The ground-state spin of Fe₈ as a pair of butterflies linked at the wing tips

All 8 sites are Fe³⁺ (s = 5/2). H = Σ J Sᵢ·Sⱼ over 12 bonds (model values, cm⁻¹):
J = 60 on 1–4, 2–4, 3–7, 5–8, 6–8
J = 20 on 1–2, 1–3, 2–3, 4–8, 5–6, 5–7, 6–7
Without diagonalizing, which total spin from 0 to 20 has the least energy E(S)? M is the total Sᶻ.

Bounds are rounded outwards (lower ones down, upper ones up) unless marked “about”. Differences and the percentage come from the printed bounds.

Lieb–Mattis fails on the loop 1–2–3–1, with its 3 antiferromagnetic bonds. A best collinear state turns 3, 4, 5, 6 down and frustrates 1–2, 5–6, for an energy −2750 + 2×250 = −2250 and |M| = 0.

S(A) sums the spins on the sites A, and a ⊗ b → c gives the sizes of two spins and of their sum. In a coupled state Sᵢ acts as gᵢS(A) (projection theorem), with g = 1 at first. Joining A to B adds the energy K times the product S(A)·S(B), where K = Σ J gᵢgⱼ over the bonds between them:
  Align S(1,2) to 5: g = 1/2, inner bonds 20×6.25 = 125.
  Align S(5,6) to 5: g = 1/2, inner bonds 20×6.25 = 125.
  S(5,6) with S₈, 5 ⊗ 5/2 → 5/2: product (8.75 − 30 − 8.75)/2 = −15, K = 2×60×(1/2) = 60, energy −900; g scales by (30 − 15)/8.75 = 12/7 and −5/7.
  S(1,2) with S₄, 5 ⊗ 5/2 → 5/2: product (8.75 − 30 − 8.75)/2 = −15, K = 2×60×(1/2) = 60, energy −900; g scales by (30 − 15)/8.75 = 12/7 and −5/7.
  S₃ with S(5,6,8), 5/2 ⊗ 5/2 → 5: product (30 − 8.75 − 8.75)/2 = 6.25, K = 0, energy 0; g scales by 1/2 and 1/2.
  S(1,2,4) with S₇, 5/2 ⊗ 5/2 → 5: product (30 − 8.75 − 8.75)/2 = 6.25, K = 0, energy 0; g scales by 1/2 and 1/2.
  S(1,2,4,7) with S(3,5,6,8), 5 ⊗ 5 → 0: product (0 − 30 − 30)/2 = −30, K = 4×20×(3/7)×(1/2) + 20×(−5/14)×(−5/14) + 60×(1/2)×(1/2) = 1700/49, energy −51000/49.
So min E ≤ 2×125 − 2×900 − 51000/49 < −2590.8, with S = 0. A matrix-product state certifies E(0) ≤ −2620.7. Any sector with a lower bound above that is out.

Split H − 110M into solvable pieces, whose minima add up to a lower bound. M′ is a piece's own M:
  60 S₃·S₇ − 50M′ is least at 5/2 ⊗ 5/2 → 0: 60×(−8.75) − 50×0 = −525
  10 S₄·S(1,2) is least at 5/2 ⊗ 5 → 5/2: 10×(−15) = −150; likewise S₈·S(5,6)
  10 S₄·S(1,2,8) is least at 5/2 ⊗ 15/2 → 5: 10×(−21.25) = −212.5; likewise S₈·S(4,5,6)
  10 S(1,2,4)² − 50M′ is least at spin 3/2: 10×3.75 − 50×(3/2) = −37.5; likewise S(5,6,8)²
  20 S(1,2)·S(3,4) − 60M′ is least at 5 ⊗ 5 → 2: 20×(−27) − 60×2 = −660; likewise S(5,6)·S(7,8)
Bonds in several pieces get their full J: 2×20 + 2×10 = 60 on 1–4; 2×10 = 20 on 4–8 (and bonds equivalent by symmetry). The pieces' fields total 60 + 50 = 110 on every site. Subtract the squares' s(s+1) terms, 525. The sum is −525 − 2×150 − 2×212.5 − 2×37.5 − 2×660 − 525 = −3170, so at M = S, E(S) ≥ −3170 + 110S. That reaches −2620.7 at S ≈ 4.99, and excludes S ≥ 5.

A moment bound minimizes ⟨H⟩ requiring only ⟨O†O⟩ ≥ 0 for spin polynomials O of a given degree (at degree 3, scalars and vectors on connected sites), and that S² acts as S(S+1) in the moments used. Optimality adds two facts about a sector's lowest state: ⟨[H, Sᵢ·Sⱼ×Sₖ]⟩ = 0, and ⟨[O, [H, O]]⟩ ≥ 0 for O = Σ c Sᵢ·Sⱼ. Certified bounds on E(S) (costs are for S = 0), with a dash where one wasn't run:
S | multiplets | degree 1 (10 moments, <0.1 s) ≥ | degree 2 (109, <0.1 s) ≥ | + optimality (109, 0.1 s) ≥ | + degree 3 (402, 0.3 s) ≥ | trial ≤
0 | 2666 | −3150.1 | −2621.8 | −2621.6 | −2620.8 | −2620.7
1 | 7700 | −3132.8 | −2606.7 | −2606.4 | −2605.1 | −2604.8
2 | 11,900 | −3097.8 | −2575.5 | – | – | –
3 | 14,875 | −3043.7 | −2526.5 | – | – | –
4 | 16,429 | −2969.1 | −2456.5 | – | – | –
5 | 16,576 | −2871.9 | −2361.2 | – | – | –
The spins not listed are already excluded.

Degree 1 removes none; degree 2 removes S = 1 to 4. E(0) is enclosed to 0.1 cm⁻¹ (0.0038% of 2620.7). So the ground state has S = 0, as the collinear state suggests. The lowest level of another spin lies between −2605.1 + 2620.7 = 15.6 and −2604.8 + 2620.8 = 16 cm⁻¹ higher. In H − hM, no higher spin crosses before h = 15.6 cm⁻¹, about 17 T at g = 2 (0.9337 cm⁻¹ per tesla).

Uncertified, symmetrized ⟨Sᵢ·Sⱼ⟩ at S = 0 in the last relaxation (trial state in brackets), for one bond of each symmetry class: 6.25 (6.25) on 1–2, −6.64 (−6.64) on 1–3, −7.42 (−7.42) on 1–4, −7.49 (−7.49) on 3–7, −5.47 (−5.47) on 4–8.